Casimir bounds for Fe₆Cu as a vertex-sharing double cubane

Sites 1, 2, 3, 5, 6, 7 are Fe³⁺ (s = 5/2); site 4 is Cu²⁺ (s = 1/2). H = Σ J Sᵢ·Sⱼ over 12 bonds (model values, cm⁻¹):
J = 20 on 1–4, 2–4, 3–4, 4–5, 4–6, 4–7
J = 10 on 1–2, 1–3, 2–3, 5–6, 5–7, 6–7
Bound E₀, the lowest of its 93,312 energies, by splitting H into solvable pieces.

Bounds are rounded outwards (lower ones down, upper ones up). Gaps come from the printed bounds.

If H is a sum of pieces, E₀ is at least the sum of their lowest eigenvalues. S(A) sums the spins on the sites A, so S(A)² = Σ s(s+1) + 2Σ Sᵢ·Sⱼ. Two such spins of sizes a and b, coupled to c (written a ⊗ b → c), have S(A)·S(B) = [c(c+1) − a(a+1) − b(b+1)]/2. Images are under the 72 symmetries generated by (2 3), (6 7), (5 6), (1 2) and (1 5)(2 6)(3 7).

Minimizing each bond, E₀ ≥ −6×10×(5/2)×(5/2 + 1) − 6×20×(1/2)×(5/2 + 1) = −735. That would need S₁·S(2,3,4) = −2×8.75 − 1.75 = −19.25, below its minimum −16.25.

A star is a site with some of its neighbours. A linear program shares the couplings among stars:
  15 S₄·S(1,2,3,5,6,7) ≥ −15×(1/2)×(15 + 1) = −120
  5 S₁·S(2,3,4) ≥ −5×(5/2)×(11/2 + 1) = −81.25; likewise S₂·S(1,3,4), S₃·S(1,2,4), S₅·S(4,6,7), S₆·S(4,5,7) and S₇·S(4,5,6)
Pairs in several pieces get their full J: 2×5 = 10 on 1–2; 15 + 5 = 20 on 1–4 (and pairs equivalent by symmetry). So E₀ ≥ −120 − 6×81.25 = −607.5. No weights do better: ⟨Sᵢ·Sⱼ⟩ = −179/24 on 1–2, 1–3, 2–3, 5–6, 5–7, 6–7; −4/3 on 1–4, 2–4, 3–4, 4–5, 4–6, 4–7 obeys all such inequalities at this energy. But it makes S(1,2,3,4)² = 27 + 2×(−3×179/24 − 3×4/3) = −25.75, below its minimum 0.

Adding triangles and tetrahedra:
  10 S₄·S(1,2,3,5,6,7) ≥ −10×(1/2)×(15 + 1) = −80
  5 S(1,2,3,4)² ≥ 0; likewise S(4,5,6,7)²
Pairs in several pieces get their full J: 2×10 = 20 on 1–4 (and pairs equivalent by symmetry). Subtract the squares' s(s+1) terms, 10×0.75 + 30×8.75 = 270. So E₀ ≥ −80 − 270 = −350. Bicliques such as S(1,2)·S(3,4) gain nothing.

S(A)², S(B)² and S(A)·S(B) commute, so mixed pieces are solvable too, bonded or not:
  20 S₄·S(1,2,3,5,6,7) + 2.5 S(1,2,3,5,6,7)² is least at 1/2 ⊗ 2 → 3/2: 20×(−1.5) + 2.5×6 = −15
  −5 S(1,2,3)·S(5,6,7) + 2.5 S(1,2,3)² + 2.5 S(5,6,7)² is least at 1/2 ⊗ 1/2 → 1: −5×0.25 + 2.5×0.75 + 2.5×0.75 = 2.5
Pairs in several pieces get their full J: 2×5 = 10 on 1–2; 5 − 5 = 0 on 1–5. Subtract the squares' s(s+1) terms, 30×8.75 = 262.5. So E₀ ≥ −15 + 2.5 − 262.5 = −275.

Any state's mean energy bounds E₀ from above. A collinear state with 2, 4, 5 down frustrates 1–3, 2–4, 4–5, 6–7 and gives −4×62.5 − 4×25 + 2×25 + 2×62.5 = −175. In a coupled state Sᵢ acts as gᵢS(A) (projection theorem), with g = 1 at first. Joining A to B adds the energy K times the product S(A)·S(B), where K = Σ J gᵢgⱼ over the bonds between them:
  S₁ with S₂, 5/2 ⊗ 5/2 → 2: product (6 − 8.75 − 8.75)/2 = −5.75, K = 10, energy −57.5; g scales by 1/2 and 1/2.
  S₅ with S₇, 5/2 ⊗ 5/2 → 3: product (12 − 8.75 − 8.75)/2 = −2.75, K = 10, energy −27.5; g scales by 1/2 and 1/2.
  S(5,7) with S₆, 3 ⊗ 5/2 → 1/2: product (0.75 − 12 − 8.75)/2 = −10, K = 2×10×(1/2) = 10, energy −100; g scales by (12 − 10)/0.75 = 8/3 and −5/3.
  S(1,2) with S₃, 2 ⊗ 5/2 → 1/2: product (0.75 − 6 − 8.75)/2 = −7, K = 2×10×(1/2) = 10, energy −70; g scales by (6 − 7)/0.75 = −4/3 and 7/3.
  S(1,2,3) with S(5,6,7), 1/2 ⊗ 1/2 → 1: product (2 − 0.75 − 0.75)/2 = 0.25, K = 0, energy 0; g scales by 1/2 and 1/2.
  S(1,2,3,5,6,7) with S₄, 1 ⊗ 1/2 → 1/2: product (0.75 − 2 − 0.75)/2 = −1, K = 2×20×(−1/3) + 20×(7/6) + 2×20×(2/3) + 20×(−5/6) = 20, energy −20.
So E₀ ≤ −57.5 − 27.5 − 100 − 70 − 20 = −275, with S = 1/2.

method | certified E₀ | relative gap to −275.00
12 bonds | ≥ −735.00 | 167%
+ 81 stars | ≥ −607.50 | 121%
+ 10 triangles and tetrahedra | ≥ −350.00 | 27%
+ 6 bicliques | ≥ −350.00 | 27%
2 pieces as above | ≥ −275.00 | 0
SDP, ⟨O†O⟩ ≥ 0 for O linear in the spins (3 moments, <0.1 s) | ≥ −292.51 | 6.4%
SDP, O quadratic (16 moments, <0.1 s) | ≥ −275.16 | 0.058%
collinear | ≤ −175.00 | 36%
coupled | ≤ −275.00 | 0

The bounds meet: E₀ = −275 cm⁻¹ exactly, and the coupled state minimizes every piece of the last split at once.